Casimir bounds for Mn₁₃ as an open chain of 13

All 13 sites are Mn³⁺ (s = 2). H = Σ J Sᵢ·Sⱼ over 12 bonds (model values, cm⁻¹):
J = 12 on 1–2, 2–3, 3–4, 10–11, 11–12, 12–13
J = 10 on 4–5, 5–6, 6–7, 7–8, 8–9, 9–10
Bound E₀, the lowest of its 1.2×10⁹ energies, by splitting H into solvable pieces.

Bounds are rounded outwards (lower ones down, upper ones up). Gaps, the slack and its shares come from the printed numbers.

If H is a sum of pieces, E₀ is at least the sum of their lowest eigenvalues. S(A) sums the spins on the sites A, so S(A)² = Σ s(s+1) + 2Σ Sᵢ·Sⱼ. Two such spins of sizes a and b, coupled to c (written a ⊗ b → c), have S(A)·S(B) = [c(c+1) − a(a+1) − b(b+1)]/2. Images are under (1 13)(2 12)(3 11)(4 10)(5 9)(6 8).

Minimizing each bond, E₀ ≥ −6×12×2×(2 + 1) − 6×10×2×(2 + 1) = −792. That would need S₂·S(1,3) = −2×6 = −12, below its minimum −10.

A star is a site with some of its neighbours. A linear program shares the couplings among stars:
  12 S₂·S(1,3) ≥ −12×2×(4 + 1) = −120; likewise S₁₂·S(11,13)
  10 S₄·S(3,5) ≥ −10×2×(4 + 1) = −100; likewise S₁₀·S(9,11)
  10 S₆·S(5,7) ≥ −10×2×(4 + 1) = −100; likewise S₈·S(7,9)
  2 S₃·S₄ ≥ −2×2×(2 + 1) = −12; likewise S₁₀·S₁₁
Pairs in several pieces get their full J: 10 + 2 = 12 on 3–4 (and pairs equivalent by symmetry). So E₀ ≥ −2×120 − 2×100 − 2×100 − 2×12 = −664.

Any state's mean energy bounds E₀ from above. A collinear state with 2, 4, 6, 8, 10, 12 down satisfies every bond and gives −6×48 − 6×40 = −528. In a coupled state Sᵢ acts as gᵢS(A) (projection theorem), with g = 1 at first. Joining A to B adds the energy K times the product S(A)·S(B), where K = Σ J gᵢgⱼ over the bonds between them:
  Align S(1,3) to 4: g = 1/2.
  Align S(11,13) to 4: g = 1/2.
  S(11,13) with S₁₂, 4 ⊗ 2 → 2: product (6 − 20 − 6)/2 = −10, K = 2×12×(1/2) = 12, energy −120; g scales by (20 − 10)/6 = 5/3 and −2/3.
  S₉ with S(11,12,13), 2 ⊗ 2 → 4: product (20 − 6 − 6)/2 = 4, K = 0, energy 0; g scales by 1/2 and 1/2.
  S(9,11,12,13) with S₁₀, 4 ⊗ 2 → 2: product (6 − 20 − 6)/2 = −10, K = 10×(1/2) + 12×(5/12) = 10, energy −100; g scales by (20 − 10)/6 = 5/3 and −2/3.
  S₇ with S(9…13), 2 ⊗ 2 → 4: product (20 − 6 − 6)/2 = 4, K = 0, energy 0; g scales by 1/2 and 1/2.
  S(7,9…13) with S₈, 4 ⊗ 2 → 2: product (6 − 20 − 6)/2 = −10, K = 10×(1/2) + 10×(5/12) = 55/6, energy −275/3; g scales by (20 − 10)/6 = 5/3 and −2/3.
  S(1,3) with S₂, 4 ⊗ 2 → 2: product (6 − 20 − 6)/2 = −10, K = 2×12×(1/2) = 12, energy −120; g scales by (20 − 10)/6 = 5/3 and −2/3.
  S(1,2,3) with S₅, 2 ⊗ 2 → 4: product (20 − 6 − 6)/2 = 4, K = 0, energy 0; g scales by 1/2 and 1/2.
  S(1,2,3,5) with S₄, 4 ⊗ 2 → 2: product (6 − 20 − 6)/2 = −10, K = 12×(5/12) + 10×(1/2) = 10, energy −100; g scales by (20 − 10)/6 = 5/3 and −2/3.
  S(1…5) with S(7…13), 2 ⊗ 2 → 4: product (20 − 6 − 6)/2 = 4, K = 0, energy 0; g scales by 1/2 and 1/2.
  S(1…5,7…13) with S₆, 4 ⊗ 2 → 2: product (6 − 20 − 6)/2 = −10, K = 2×10×(5/12) = 25/3, energy −250/3.
So E₀ ≤ −2×120 − 2×100 − 275/3 − 250/3 = −615, with S = 2.

method | certified E₀ | relative gap to −636.10
12 bonds | ≥ −792.00 | 25%
+ 11 stars | ≥ −664.00 | 4.4%
+ mixtures of S(A)², S(B)², S(A)·S(B) on pairs, ≤ 6 connected sites, stars or bicliques (0.1 s) | ≥ −664.00 | 4.4%
SDP, ⟨O†O⟩ ≥ 0 for O linear in the spins (42 moments, <0.1 s) | ≥ −792.01 | 25%
SDP, O quadratic (1611 moments, 2 s) | ≥ −638.93 | 0.44%
collinear | ≤ −528.00 | 17%
coupled | ≤ −615.00 | 3.3%
matrix-product state (80 multiplets kept, S = 2, 2 s) | ≤ −636.10 | 0

Uncertified ⟨Sᵢ·Sⱼ⟩, averaged over images, in the matrix-product state (coupled state in brackets): −5.21 (−5.00) on 1–2, −4.60 (−5.00) on 2–3, −4.88 (−4.17) on 3–4, −4.65 (−5.00) on 4–5, −4.79 (−4.17) on 5–6, −4.75 (−4.58) on 6–7. The last split's slack, −636.1 + 664 = 27.9, divides among its pieces by how far their means in that state (from unrounded correlations) exceed their minima:
piece | mean | minimum | share with images
10 S₄·S(3,5) | −95.3 | −100 | 34%
10 S₆·S(5,7) | −95.34 | −100 | 33%
12 S₂·S(1,3) | −117.67 | −120 | 17%
2 S₃·S₄ | −9.75 | −12 | 16%